Classical Heisenberg spins on the checkerboard lattice, with J₁, J₂, J₄, J₅ and J₅′

The infinite checkerboard lattice consists of the integer points (x, y) with x + y odd, with metric R² = x² + y². Only symmetries that also keep the grid of points with x and y both even count. Each site has a classical unit vector S in three dimensions, and H = Σ J Sᵢ·Sⱼ, counting each pair once, with couplings labelled by symmetry class.

class | R² | example | pairs per site
1 | 2 | (1,0) to (0,1) | 2
2 | 4 | (−1,0) to (1,0) | 1
4 | 10 | (3,0) to (0,1) | 4
5 | 16 | (−3,0) to (1,0) | 1
5′ | 16 | (0,1) to (4,1) | 1

Bound the ground-state energy per site, E₀, for (J₁, J₂, J₄, J₅, J₅′) = (6, 2, −2, −1, −2), (5, 1, 1, −1, 1), (−20, 8, −5, −1, −5) and (5, 5, −2, 1, 5).

Decimal bounds are rounded outwards (lower ones down, upper ones up). The field that saturates the spins is rounded up, and gaps come from the printed bounds.

The Luttinger–Tisza method relaxes |S| = 1 on every site to ⟨|S|²⟩ = 1 on average. The energy is then a quadratic form in Fourier modes, so E₀ ≥ min λ(k), where λ is the lowest eigenvalue of Λ = ½ Σ J e^(ik·r), summed over the separations r from one sublattice to another. Here k·r = ux + vy, and the sublattices are those of (0,1) and (1,0). The nonzero upper entries are
Λ₁₁ = J₂ cos 2v + J₅ cos 4v + J₅′ cos 4u
Λ₁₂ = 2J₁ cos u cos v + 2J₄(cos 3u cos v + cos u cos 3v)
Λ₂₂ = J₂ cos 2u + J₅ cos 4u + J₅′ cos 4v

Symmetric points of the zone, with some exact eigenvalues, are:
k₁ = (0°, 0°): J₂ + J₅ + J₅′ − 2J₁ − 4J₄, 2J₁ + J₂ + 4J₄ + J₅ + J₅′
k₂ = (90°, 0°): J₅ + J₅′ − J₂, J₂ + J₅ + J₅′
k₃ = (90°, 90°): J₅ + J₅′ − J₂ (×2)

For (6, 2, −2, −1, −2), in terms of each class's mean C = ⟨Sᵢ·Sⱼ⟩, the energy per site is E = 12C₁ + 2C₂ − 8C₄ − C₅ − 2C₅′ ≥ −25. A squared sum of the spins a, b, c, … of a cluster is never negative, and averaging it over the cluster's symmetry images constrains these means. Brackets give the classes of its pairs. Elaborate squares can do better than simple ones, but are listed only where they match the best bound from λ.
On the 4-site cluster a (0,−1), b (1,0), c (3,0), d (0,1) [ab, bd in class 1; ad, bc in 2; ac, cd in 4], ⟨|a + b − c + d|²⟩ = 4 + 4C₁ − 4C₄, so L₁ = 1 + C₁ − C₄ ≥ 0.
On the 5-site cluster a (1,0), b (−2,1), c (0,1), d (2,1), e (1,2) [ac, ad, ce, de in 1; ae, bc, cd in a further class 2′, with R² = 4; ab, be in 4; bd in 5′], ⟨|a − 2b + c + d + e|²⟩ = 8 + 8C₁ − 8C₄ − 4C₅′, so L₂ = 2 + 2C₁ − 2C₄ − C₅′ ≥ 0.
On a (0,−1), b (−1,0), c (1,0), d (3,0), e (0,1) [ab, ac, be, ce in 1; ae, bc, cd in 2; ad, de in 4; bd in 5], L₃ = ⟨|a + b + c − d + e|²⟩ = 5 + 8C₁ + 2C₂ − 4C₄ − 2C₅ ≥ 0.
On the square a (0,−1), b (−1,0), c (1,0), d (0,1) [ab, ac, bd, cd in 1; ad, bc in 2], ⟨|a + b + c + d|²⟩ = 4 + 8C₁ + 4C₂, so L₄ = 1 + 2C₁ + C₂ ≥ 0. So E + 19/2 = 2L₁ + 2L₂ + (1/2)L₃ + L₄ ≥ 0.
In floating point, λ = −5, −5, −5 at the symmetric points. The least found is −8.5615, at k = (60.5°, 0°). A grid of N steps along each reciprocal period misses at most B(2π/N)²/8, where B sums bounds on Λ's second derivatives in those phases. With B = 42, the grids N = 8, 64, 8192 (refined only where needed, in interval arithmetic) have the least λ = −8.3154, −8.5525, −8.5615, and so prove E₀ ≥ −11.6, −8.604, −8.5616. The eigenvector there would need |S|² = (0.73, 1.27) on the sublattices.
Coplanar spins at azimuth k·r + φ on the site at r (one φ for each sublattice), with k = (60°, 0°), φ = (0°, 180°), all at polar angle 90° (as whenever none is given), have C = (−1/2, 1/4, 1/4, 1/4, 1/4) and E = −33/4. Noncoplanar spins, optimized in the 18-site cell with periods (6,0), (0,6) (directions not listed), have C = (−0.48329, 0.11646, 0.24020, 0.11646, 0.38557) and E ≤ −8.3757. So −8.5616 ≤ E₀ ≤ −8.3757. Relative to the size of the upper bound, the gaps were 198% (bonds), 13% (squares) and 2.2% (Luttinger–Tisza). The lower bound used only ⟨|S|²⟩ = 1, so it holds for every mode. The uniform mode has eigenvalue 3, so at magnetization M, E ≥ −8.5616 + 11.5616M², and a field h ≥ 23.13, which adds −hM, saturates the spins.

For (5, 1, 1, −1, 1), E = 10C₁ + C₂ + 4C₄ − C₅ + C₅′ ≥ −17.
On (1,0), (0,1), (4,1) [ab in 1; ac in 4; bc in 5′], ⟨|2a + b + c|²⟩ = 6 + 4C₁ + 4C₄ + 2C₅′, so L₅ = 3 + 2C₁ + 2C₄ + C₅′ ≥ 0. So E + 13 = L₄ + L₅ + 6(1 + C₁) + 2(1 + C₄) + (1 − C₅) ≥ 0.
Here λ = −13, −1, −1 at the symmetric points. The least found is −13, at k₁.
Collinear spins with k = (0°, 0°), φ = (0°, 180°) have C = (−1, 1, −1, 1, 1) and E = −13. So E₀ = −13. The gaps were 31% (bonds) and 0 (squares).

For (−20, 8, −5, −1, −5), E = −40C₁ + 8C₂ − 20C₄ − C₅ − 5C₅′ ≥ −74.
On (1,0), (3,0), (0,1) [ac in 1; ab in 2; bc in 4], ⟨|a + b − 2c|²⟩ = 6 − 4C₁ + 2C₂ − 4C₄, so L₆ = 3 − 2C₁ + C₂ − 2C₄ ≥ 0. So E + 58 = 8L₆ + 24(1 − C₁) + 4(1 − C₄) + (1 − C₅) + 5(1 − C₅′) ≥ 0.
Here λ = −58, −14, −14 at the symmetric points. The least found is −58, at k₁.
Collinear spins with k = (0°, 0°), φ = (0°, 0°) have C = (1, 1, 1, 1, 1) and E = −58. So E₀ = −58. The gaps were 28% (bonds) and 0 (squares).

For (5, 5, −2, 1, 5), E = 10C₁ + 5C₂ − 8C₄ + C₅ + 5C₅′ ≥ −29.
On the square a (1,−2), b (−1,0), c (3,0), d (1,2) [ab, ac, bd, cd in a further class 3, with R² = 8; bc in 5; ad in 5′], ⟨|a − b − c + d|²⟩ = 4 + 2C₅ + 2C₅′ − 8C₃, so 2 + C₅ + C₅′ − 4C₃ ≥ 0. On a (−1,0), b (1,0), c (−2,1), d (0,1), e (2,1), f (−1,2), g (1,2) [ac, ad, bd, be, cf, df, dg, eg in 1; ab, fg in 2; af, bg, cd, de in 2′; ag, bf in 3; ae, bc, cg, ef in 4; ce in 5′], ⟨|4c + 4e − a − b − d − f − g|²⟩ = 37 − 24C₁ + 4C₂ − 32C₄ + 32C₅′ − 12C₂′ + 4C₃ ≥ 0. On a (0,−1), b (2,−1), c (−1,0), d (1,0), e (3,0), f (0,1), g (2,1) [ac, ad, bd, be, cf, df, dg, eg in 1; af, bg, cd, de in 2; ab, fg in 2′; ag, bf in 3; ae, bc, cg, ef in 4; ce in 5], ⟨|4c + 4e − a − b − d − f − g|²⟩ = 37 − 24C₁ − 12C₂ − 32C₄ + 32C₅ + 4C₂′ + 4C₃ ≥ 0. Adding these three with weights 4, 1 and 3 cancels C₂′ and C₃ and leaves 156 − 96C₁ − 32C₂ − 128C₄ + 100C₅ + 36C₅′ ≥ 0, or L₇ = 39 − 24C₁ − 8C₂ − 32C₄ + 25C₅ + 9C₅′ ≥ 0.
On a (1,0), b (3,0), c (0,1), d (4,1), e (1,2), f (3,2) [ac, bd, ce, df in 1; ab, ef in 2; ae, bf in 2′; af, be in 3; ad, bc, cf, de in 4; cd in 5′], ⟨|a − b + c − d + e − f|²⟩ = 6 + 8C₁ − 4C₂ − 8C₄ − 2C₅′ + 4C₂′ − 4C₃, so 3 + 4C₁ − 2C₂ − 4C₄ − C₅′ + 2C₂′ − 2C₃ ≥ 0. On a (0,−1), b (−1,0), c (1,0), d (0,1), e (2,1), f (1,2) [ab, ac, bd, cd, ce, df, ef in 1; ad, bc in 2; cf, de in 2′; ae, bf in 3; af, be in 4], ⟨|a + b + 3c + 3d + 2e + 2f|²⟩ = 28 + 64C₁ + 12C₂ + 8C₄ + 24C₂′ + 8C₃, so 7 + 16C₁ + 3C₂ + 2C₄ + 6C₂′ + 2C₃ ≥ 0. On a (−1,0), b (1,0), c (−2,1), d (0,1), e (2,1), f (−1,2), g (1,2) [ac, ad, bd, be, cf, df, dg, eg in 1; ab, fg in 2; af, bg, cd, de in 2′; ag, bf in 3; ae, bc, cg, ef in 4; ce in 5′], ⟨|4c + 4e − a − b − d − f − g|²⟩ = 37 − 24C₁ + 4C₂ − 32C₄ + 32C₅′ − 12C₂′ + 4C₃ ≥ 0. Adding these three with weights 3, 1 and 1 cancels C₂′ and C₃ and leaves L₈ = 53 + 4C₁ + C₂ − 42C₄ + 29C₅′ ≥ 0. So E + 76/5 = (129/25)L₄ + (1/25)L₇ + (4/25)L₈ ≥ 0.
Here λ = 9, 1, 1 at the symmetric points. The least found is −76/5, at k = (47.9°, 47.9°).
Coplanar spins with k = (47.9°, 47.9°), φ = (0°, 180°) have C = (−0.449472, −0.101056, 0.540316, −0.979575, −0.979575) and E ≤ −15.1999. So −76/5 ≤ E₀ ≤ −15.1999. The gaps were 91% (bonds) and 0.00066% (squares, at the level of rounding).